5 + 5 unequal charges on the sphere S³ with the Riesz repulsion 1/r²

10 classical particles lie on the unit sphere in ℝ⁴: 5 of kind A with charge q = 1 and 5 of kind B with charge q = 2. A pair at chord distance r has the energy qq′ times 1/r². Enclose the lowest total energy E₀.

Bounds are rounded outwards (lower ones down, upper ones up). Unless stated otherwise, gaps come from the printed bounds.

With t = x·y = 1 − r²/2, two unit charges have f(t) = 1/(2 − 2t). The zonal polynomials of S³ are P₁ = t, P₂ = (4t² − 1)/3, P₃ = 2t³ − t, P₄ = (16t⁴ − 12t² + 1)/5, … By the addition theorem, Σ_ij z_i z_j P_k(t_ij) ≥ 0 for any weights z.

First take z = q. Then any h = Σ c_k P_k ≤ f with c₁, c₂, … ≥ 0 gives E₀ ≥ [225c₀ − 25h(1)]/2, as Σq = 15 and Σq² = 25. That is the Delsarte–Yudin problem for M = 9 equal particles. If their low multipoles vanished, a particle's partners would have Σ t^j = M⟨t^j⟩ − 1, with the uniform average ⟨t^j⟩, that is −1, 1.25, −1, 0.125, … The best h of degree m touches f at the nodes t of their Gauss or Radau rule, with weights w, and proves 12.5 Σ w f. The table uses the unrounded t and w.
m | t (w) | f(t) | lower bound
1 | −1/8 (8) | 0.4444 | 44.44
2 | −1 (1.24), 1/28 (6.76) | 0.2500, 0.5185 | 47.68
3 | −0.826 (1.78), 0.076 (6.22) | 0.2739, 0.5409 | 48.148

A single h touches f at the same t for all pairs, whatever their charges. Instead give pairs of the kinds a and b their own h_ab = c_ab + Σ G_k[a, b] P_k ≤ f. If the matrices G_k are positive semidefinite, each multipole term T_k = ½ Σ_ij q_i q_j G_k[a_i, a_j] P_k(t_ij) is nonnegative, and E is a constant plus Σ_pairs qq′(f − h_ab) + Σ T_k. A certificate of degree 3, checked in interval arithmetic, is
h_AA = 0.64981 + 0.7487 P₁ + 0.5165 P₂ + 0.208 P₃
h_AB = 0.62022 + 0.6371 P₁ + 0.3686 P₂ + 0.11 P₃
h_BB = 0.58719 + 0.5423 P₁ + 0.2631 P₂ + 0.0582 P₃
The G_k pass an exact positivity test, with determinants 0.00012, 2.5×10⁻⁵, 5.6×10⁻⁶. The constant is qq′c_ab for each pair, less ½q² Σ_k G_k[a, a] for each particle:
E₀ ≥ 10 × 0.64981 + 50 × 0.62022 + 40 × 0.58719 − 2.5 × 1.4732 − 10 × 0.8636 = 48.6777.

Semidefinite programs give the best certificates. The middle columns are the dual optimum's nearest shell with at least 0.05 partners, as t (partners), and are uncertified.
degree | A around A | A around B | B around B | lower bound | seconds
1 | −0.029 (4) | −0.101 (5) | −0.178 (4) | 44.54 | 0.09
2 | 0.193 (2.52) | 0.076 (4.65) | −0.059 (3.19) | 47.925 | 0.1
3 | 0.344 (1.66) | 0.144 (4.21) | −0.07 (3.17) | 48.679 | 0.2
4 | 0.344 (1.66) | 0.144 (4.21) | −0.07 (3.17) | 48.679 | 0.2
7 | 0.344 (1.66) | 0.144 (4.21) | −0.07 (3.17) | 48.679 | 0.3
14 | 0.344 (1.66) | 0.144 (4.21) | −0.07 (3.17) | 48.679 | 0.6

The best of 800 numerical descents has its nearest pairs in these ranges (up to four in a row).
pairs | t (partners) | energy of all such pairs
A around A | 0.43 to 0.41 (0.8), 0.33 to 0.32 (1.2), −0.57 (0.8), −0.73 to −0.78 (1.2) | 5.458
A around B | 0.28 to 0.22 (1.4), 0.15 (0.4), 0.07 to 0.03 (1.6), −0.06 (0.8) | 25.941
B around B | −0.01 to −0.1 (3.2), −0.85 (0.4), −0.99 (0.4) | 17.465
So 48.679 ≤ E₀ ≤ 48.864. Relative to the upper bound, the gap is 1.5% with a single h of degree 3, and with matrices 8.8% at degree 1, 1.9% at 2, 0.38% at 3, 0.38% at 4, 0.38% at 7 and 0.38% at 14.

From unrounded values, the last gap comes from f − h on AB pairs (58%), T₂ (17%), f − h on AA pairs (13%), T₃ (7%) and other terms, each no larger (5% in all). In the degree-14 certificate, the top eigenvectors of G₁, G₂, …, times the charges, weight a B 1.7, 1.43, 1.06 times as much as an A, against the charge ratio 2.